Temple and Schur bounds for Mn₄ as a triangle with a dangling site

Sites 1, 2 are Mn³⁺ (s = 2); sites 3, 4 are Mn²⁺ (s = 5/2). H = Σ J Sᵢ·Sⱼ over 4 bonds (model values, cm⁻¹):
J = 5 on 3–4
J = −3 on 1–2
J = 2 on 1–3, 2–3
Bound E(S), the lowest energy of total spin S, and find the ground state's spin.

Bounds are rounded outwards (lower ones down, upper ones up), and the squared elements w and the terms of Schur's sum are rounded up. Errors and differences come from the printed numbers.

With S(…) summing spins, H is H₀ = −3 S₁·S₂ + 2 S(1,2,4)·S₃ plus V = 3 S₃·S₄. If S(1,2) and S(1,2,4) have spins a and b, H₀ has Kambe's levels ε = −1.5 a(a+1) − b(b+1) + S(S+1) + 9.25. Also 3 S₃·S₄ ≥ −3×(5/2)×(5/2 + 1) = −26.25.

By Weyl, a sector's nth level is at least its nth ε − 26.25; ρ is this bound for n = 2. Its first Kambe state has ⟨H⟩ = η ≥ E, where each bond of V adds J × projection factors × the dot product of the groups it joins. V's squared elements w to other states follow from 6j symbols, and only nonzero ones are listed. Temple gives E ≥ η − Σw/(ρ − η) if η < ρ. The Schur complement gives E ≥ L if L < ρ and Σ w/(ε − 26.25 − L) ≤ η − L.

S = 4, 19 multiplets: (a, b) = (4, 13/2) at ε = −49.5, (4, 11/2) at −36.5, (4, 9/2) at −25.5, (3, 11/2) at −24.5, …
  η = −49.5 + 3×(5/13)×(−75/4) = −3699/52, between −71.135 and −71.134, and ρ = −62.75.
  To (4, 11/2) at −36.5: w = 3²×1400/507 < 24.86
  Temple: E ≥ −71.135 − 24.86/8.384 ≥ −74.11.
  Schur: L = −73.46 works, as 24.86/10.71 ≤ 2.322 ≤ 2.325.

S = 3, 20 multiplets: (a, b) = (4, 11/2) at ε = −44.5, (4, 9/2) at −33.5, (3, 11/2) at −32.5, (4, 7/2) at −24.5, …
  η = −44.5 + 3×(49/143)×(−65/4) = −2693/44, between −61.205 and −61.204, and ρ = −59.75.
  To (4, 9/2) at −33.5: w = 3²×546/121 < 40.62
  Temple: E ≥ −61.205 − 40.62/1.454 ≥ −89.15, worse than Weyl's −70.75.
  Schur: L = −66.9 works, as 40.62/7.15 ≤ 5.682 ≤ 5.695.

S = 5, 15 multiplets: (a, b) = (4, 13/2) at ε = −39.5, (4, 11/2) at −26.5, (4, 9/2) at −15.5, (3, 11/2) at −14.5, …
  η = −39.5 + 3×(5/13)×(−55/4) = −2879/52, between −55.366 and −55.365, and ρ = −52.75.
  To (4, 11/2) at −26.5: w = 3²×900/169 < 47.93
  Temple: E ≥ −55.366 − 47.93/2.615 ≥ −73.70, worse than Weyl's −65.75.
  Schur: L = −61.11 works, as 47.93/8.36 ≤ 5.734 ≤ 5.744.

S = 2, 18 multiplets: (a, b) = (4, 9/2) at ε = −39.5, (4, 7/2) at −30.5, (3, 9/2) at −27.5, (4, 5/2) at −23.5, …
  η = −39.5 + 3×(3/11)×(−55/4) = −50.75, and ρ = −56.75.
  To (4, 7/2) at −30.5: w = 3²×5 = 45
  Temple fails, as η ≥ ρ.
  Schur: L = −61.1 works, as 45/4.35 ≤ 10.345 ≤ 10.35.

Diagonalization certifies −72.31323 ≤ E(4) ≤ −72.31322. Errors from that upper end, relative to η − E ≈ −71.134 + 72.31322 = 1.17922, with Schur and Ritz keeping the lowest Kambe states exactly:
  Weyl: ≥ −75.75 (291%)
  Temple: ≥ −74.11 (152%)
  1 state: ≥ −73.46 (97.2%), ≤ −71.134 (100%)
  2 states: ≥ −72.42 (9.1%), ≤ −72.20 (9.6%)
  3 states: ≥ −72.3199 (0.57%), ≤ −72.3055 (0.65%)
  5 states: ≥ −72.31356 (0.029%), ≤ −72.31275 (0.040%)
Second-order perturbation theory, −71.134 − 24.86/13 ≈ −73.05, is too low by 62% of η − E.

For other spins Weyl gives E(1) ≥ −60.75 from (4, 7/2), E(0) ≥ −55.75 from (4, 5/2), E(6) ≥ −53.75 from (4, 13/2), and no less for the rest. So S = 4 is lowest, by between −66.9 + 72.31322 = 5.41322 and −61.204 + 72.31323 = 11.10923 cm⁻¹.